Weighted clusters for the spin-1/2 XXZ model on the stacked dice lattice, J = (1, 1, 1), Δ = 1.5

Spins 1/2 sit on the infinite stacked dice lattice (identical layers directly above each other). Its 3D cell has three sites (A, B1, B2), and B1(1,0,0) is B1 shifted by (1,0,0) cells. Each cell's nine bonds form three symmetry classes:
class 1, J₁ = 1: A–B1, A–B1(1,0,0), A–B1(0,1,0), A–B2, A–B2(−1,0,0), A–B2(0,−1,0) (in a layer, making sheets)
class 2, J₂ = 1: B1–B1(0,0,1), B2–B2(0,0,1) (between layers, making chains)
class 3, J₃ = 1: A–A(0,0,1) (between layers, making chains)
H = Σ J (SˣᵢSˣⱼ + SʸᵢSʸⱼ + Δ SᶻᵢSᶻⱼ) counts each bond once, with Δ = 1.5 and ħ = 1. Bound the ground-state energy per site, e.

Bounds are rounded outwards (lower ones down, upper ones up). Unless stated otherwise, gaps and percentages come from the printed numbers.

Let t₁, t₂, t₃ be the means of ⟨SˣSˣ + SʸSʸ⟩ over each class and z₁, z₂, z₃ those of ⟨SᶻSᶻ⟩ over each class. Then e = 2t₁ + (2/3)t₂ + (1/3)t₃ + 3z₁ + z₂ + 0.5 z₃. One bond splits by its total Sᶻ, with levels −0.875, 0.125, 0.375. Term by term, e ≥ −3 × 0.875 = −2.6250.

Any state bounds e from above. These repeat a unit along the given cell vectors, perhaps with commuting or disjoint gates on top, so that interval arithmetic can evaluate them on the infinite lattice.
optimized unit | repeated by | e ≤
six unentangled spins | (1,0,0) (0,1,0) (0,0,2) | −1.125 + 10⁻⁶
six spins with 18 commuting gates exp(−iθSᶻSᶻ), one a bond, in local axes | (1,0,0) (0,1,0) (0,0,2) | −1.2168
one 16-site and one 8-site cluster | (2,−2,0) (1,1,0) (0,0,2) | −1.1743
one 16-site and one 8-site cluster joined by five 4-site and two 2-site gates | (2,−2,0) (1,1,0) (0,0,2) | −1.2007

For Anderson's cluster bound, spread one cell's total couplings, 6 for t₁, 2 for t₂, 1 for t₃, 9 for z₁, 3 for z₂ and 1.5 for z₃, over the matching terms in a cluster, to make an operator W. Averaged over its symmetry copies, ⟨W⟩ = 3e in the ground state, so e ≥ λ/3 for its lowest eigenvalue λ. The weights can be tuned, and other terms added with weights that cancel over equivalent places, since neither changes that average. These are six of 49 clusters tried with tuned weights, each the best trade-off of bound and simplicity in its size range, except V, picked as a weaker contrast:
I, a class-2 bond with four of its eight neighbours: B1, B1(0,0,1), A, A(0,0,1), A(−1,0,0), A(0,−1,0)
II, B1 with its five neighbours and two further sites: B1, A, A(−1,0,0), A(0,−1,0), B1(0,0,1), B1(0,0,−1), A(0,0,1), A(0,0,−1)
III, B1 with its five neighbours and four further sites: B1, A, A(−1,0,0), A(0,−1,0), B1(0,0,1), B1(0,0,−1), B2(−1,0,0), B2(0,−1,0), A(0,0,1), A(0,0,−1)
IV, a class-1 bond with ten of its eleven neighbours: A, B1, A(0,0,1), A(0,0,−1), B1(0,0,1), B1(0,0,−1), B2(−1,0,0), B2(0,−1,0), A(−1,0,0), A(0,−1,0), B1(1,0,0), B1(0,1,0)
V, a class-2 bond with its eight neighbours and two further sites: B1, B1(0,0,1), B1(0,0,−1), B1(0,0,2), B1(0,0,−2), B1(0,0,3), A, A(−1,0,0), A(0,−1,0), A(0,0,1), A(−1,0,1), A(0,−1,1)
VI, a class-1 bond with its eleven neighbours and one further site: A, B1, B2, B2(−1,0,0), B2(0,−1,0), A(−1,0,0), A(0,−1,0), B2(−1,−1,0), A(0,0,1), A(0,0,−1), B1(0,0,1), B1(0,0,−1), B1(1,0,0), B1(0,1,0)

The table has certified lower bounds on e, with the number of free weights in brackets. The gap is from a row's best bound to the best trial state's energy, relative to that energy's magnitude, 1.2168.
cluster | sites | bonds by class | equal weights | tuned weights | added pair terms | added four-site terms | gap | seconds
I | 6 | 4+1+1 | −1.4524 | −1.4104 (4) | −1.3887 (10) | −1.3886 (30) | 14% | 0.2
II | 8 | 5+2+2 | −1.4712 | −1.3374 (4) | −1.3245 (10) | −1.3243 (44) | 8.8% | 0.8
III | 10 | 9+2+2 | −1.4391 | −1.2931 (8) | −1.2919 (16) | not run | 6.2% | 0.8
IV | 12 | 11+2+2 | −1.3741 | −1.2564 (10) | −1.2490 (28) | not run | 2.6% | 3
V | 12 | 6+5+3 | −1.4444 | −1.3354 (4) | −1.3224 (12) | −1.3204 (118) | 8.5% | 12
VI | 14 | 14+2+2 | −1.3515 | −1.2440 (14) | −1.2334 (50) | not run | 1.4% | 21
On VI, tuned weights close 80% of the gap from −1.3515 and added pair terms 7.9%. The 10 sites of III beat the 12 of V by 0.0285.

Number the sites of IV from 1 to 12. Each row's terms share its weight evenly.
for | terms | equal weight | mean in a ground state of that W | tuned weight
t₁ | 1–2 | 6/11 | −0.086 | 0.9
t₁ | 1–7, 1–8 | 12/11 | −0.098 | 1.3
t₁ | 1–11, 1–12 | 12/11 | −0.123 | 1.6
t₁ | 2–9, 2–10 | 12/11 | −0.098 | 1.5
t₁ | 3–5, 4–6 | 12/11 | −0.244 | 0.3
t₁ | 7–9, 8–10 | 12/11 | −0.317 | 0.4
t₂ | 2–5, 2–6 | 2 | −0.196 | 2
t₃ | 1–3, 1–4 | 1 | −0.105 | 1
z₁ | 1–2 | 9/11 | −0.168 | 5.5
z₁ | 1–7, 1–8 | 18/11 | −0.168 | 2.5
z₁ | 1–11, 1–12 | 18/11 | −0.212 | 0.7
z₁ | 2–9, 2–10 | 18/11 | −0.156 | 2.8
z₁ | 3–5, 4–6 | 18/11 | −0.220 | −1
z₁ | 7–9, 8–10 | 18/11 | −0.238 | −1.5
z₂ | 2–5, 2–6 | 3 | −0.191 | 3
z₃ | 1–3, 1–4 | 1.5 | −0.187 | 1.5
Equal weights let t₁ be −0.317 on 7–9 but −0.086 on the equivalent 1–2. Tuning gives these two terms the weights 0.20 and 0.90, and both means become −0.106 in a mixture of the tuned W's lowest states. For total Sᶻ = 0, 1, 2, 3, 4, W's lowest levels are −3.7636, −3.7692, −3.7158, −3.6692, −3.5439, and no other sector goes below the least of them. With these rounded weights, interval Cholesky factorization proves W ≥ −3.7693, so e ≥ −1.2565. The table's −1.2564 comes from a separate certificate, with the weights tuned to seven decimals.

That optimum still tells apart operators that the lattice makes equivalent. Added terms equalize the sets (a), (b) and (c) in turn, each the best of up to four tried, using ten of the 18 further free weights.
set | added terms | mean just before its turn | weight
(a) | Sᶻ₁Sᶻ₅, Sᶻ₁Sᶻ₆ | 0.200 | 0.13
(a) | Sᶻ₂Sᶻ₃, Sᶻ₂Sᶻ₄ | 0.192 | −2.79
(a) | Sᶻ₃Sᶻ₇, Sᶻ₃Sᶻ₈, Sᶻ₄Sᶻ₇, Sᶻ₄Sᶻ₈ | 0.200 | 0.49
(a) | Sᶻ₃Sᶻ₁₁, Sᶻ₃Sᶻ₁₂, Sᶻ₄Sᶻ₁₁, Sᶻ₄Sᶻ₁₂ | 0.202 | 1.14
(a) | Sᶻ₅Sᶻ₉, Sᶻ₆Sᶻ₉, Sᶻ₅Sᶻ₁₀, Sᶻ₆Sᶻ₁₀ | 0.203 | 1.03
(b) | SˣSˣ + SʸSʸ on 1–5, 1–6 | 0.049 | 0.22
(b) | SˣSˣ + SʸSʸ on 2–3, 2–4 | 0.044 | −0.9
(b) | SˣSˣ + SʸSʸ on 3–7, 3–8, 4–7, 4–8 | 0.049 | −0.12
(b) | SˣSˣ + SʸSʸ on 3–11, 3–12, 4–11, 4–12 | 0.048 | 0.04
(b) | SˣSˣ + SʸSʸ on 5–9, 5–10, 6–9, 6–10 | 0.050 | 0.76
(c) | Sᶻ₂Sᶻ₁₁, Sᶻ₂Sᶻ₁₂ | 0.199 | −1.2
(c) | Sᶻ₇Sᶻ₈ | 0.206 | 0.59
(c) | Sᶻ₁₁Sᶻ₁₂ | 0.208 | 0.61
The 16 earlier weights are now 1.23, 1.2, 1.42, 1.76, 0.25, 0.14, 2, 1, 3.88, 3.04, 1.86, 2.07, −1.36, −0.49, 3, 1.5. With this rounding, W ≥ −3.7536, so e ≥ −1.2512, a gain of 0.0053. With unrounded weights, the three steps bring 53%, 21% and 26% of the gain. The table's −1.2490 comes from a separate certificate, with all 28 free weights tuned to seven decimals.

The best lower bound is the table's entry for VI with added pair terms, whose certificate isn't printed. So −1.2334 ≤ e ≤ −1.2168, which is 0.0918 to 0.1084 below the unentangled state's −1.125. Quantum Monte Carlo on 1080 sites at temperature 1/40 gives an uncertified −1.2209 ± 0.0002, 75% of the way from the lower bound to the upper.
uncertified mean | optimum of cluster VI | best trial state | difference × coefficient in e
t₁ | −0.0786 | −0.0552 | 0.0468
t₂ | −0.1044 | −0.0756 | 0.0192
t₃ | −0.0667 | −0.0435 | 0.0077
z₁ | −0.2177 | −0.2309 | −0.0396
z₂ | −0.2241 | −0.2344 | −0.0103
z₃ | −0.2144 | −0.2289 | −0.0073
The last column adds up to 0.0165, which differs from cluster VI's gap of 0.0166 owing to rounding.

Retuning cluster IV, without added terms, at other values of Δ gives these bounds, beside some of its uncertified means:
Δ | e ≥ | z₁ | z₂ | z₃
0 | −0.8359 | −0.03 | −0.05 | −0.01
0.5 | −0.8964 | −0.05 | −0.06 | −0.03
1 | −1.0050 | −0.11 | −0.13 | −0.10
2 | −1.5896 | −0.23 | −0.24 | −0.23
2.5 | −1.9440 | −0.24 | −0.24 | −0.24
3.5 | −2.6730 | −0.24 | −0.25 | −0.24
Used as a trial state at another Δ, the original ground state has energy e + (2z₁ + (2/3)z₂ + (1/3)z₃)(Δ − 1.5), which can't be below that row's bound. Since e ≤ −1.2168, Δ = 2.5 gives 2z₁ + (2/3)z₂ + (1/3)z₃ ≥ (−1.9440 + 1.2168)/1 ≥ −0.728 and Δ = 1 gives 2z₁ + (2/3)z₂ + (1/3)z₃ ≤ (−1.0050 + 1.2168)/(−0.5) ≤ −0.423.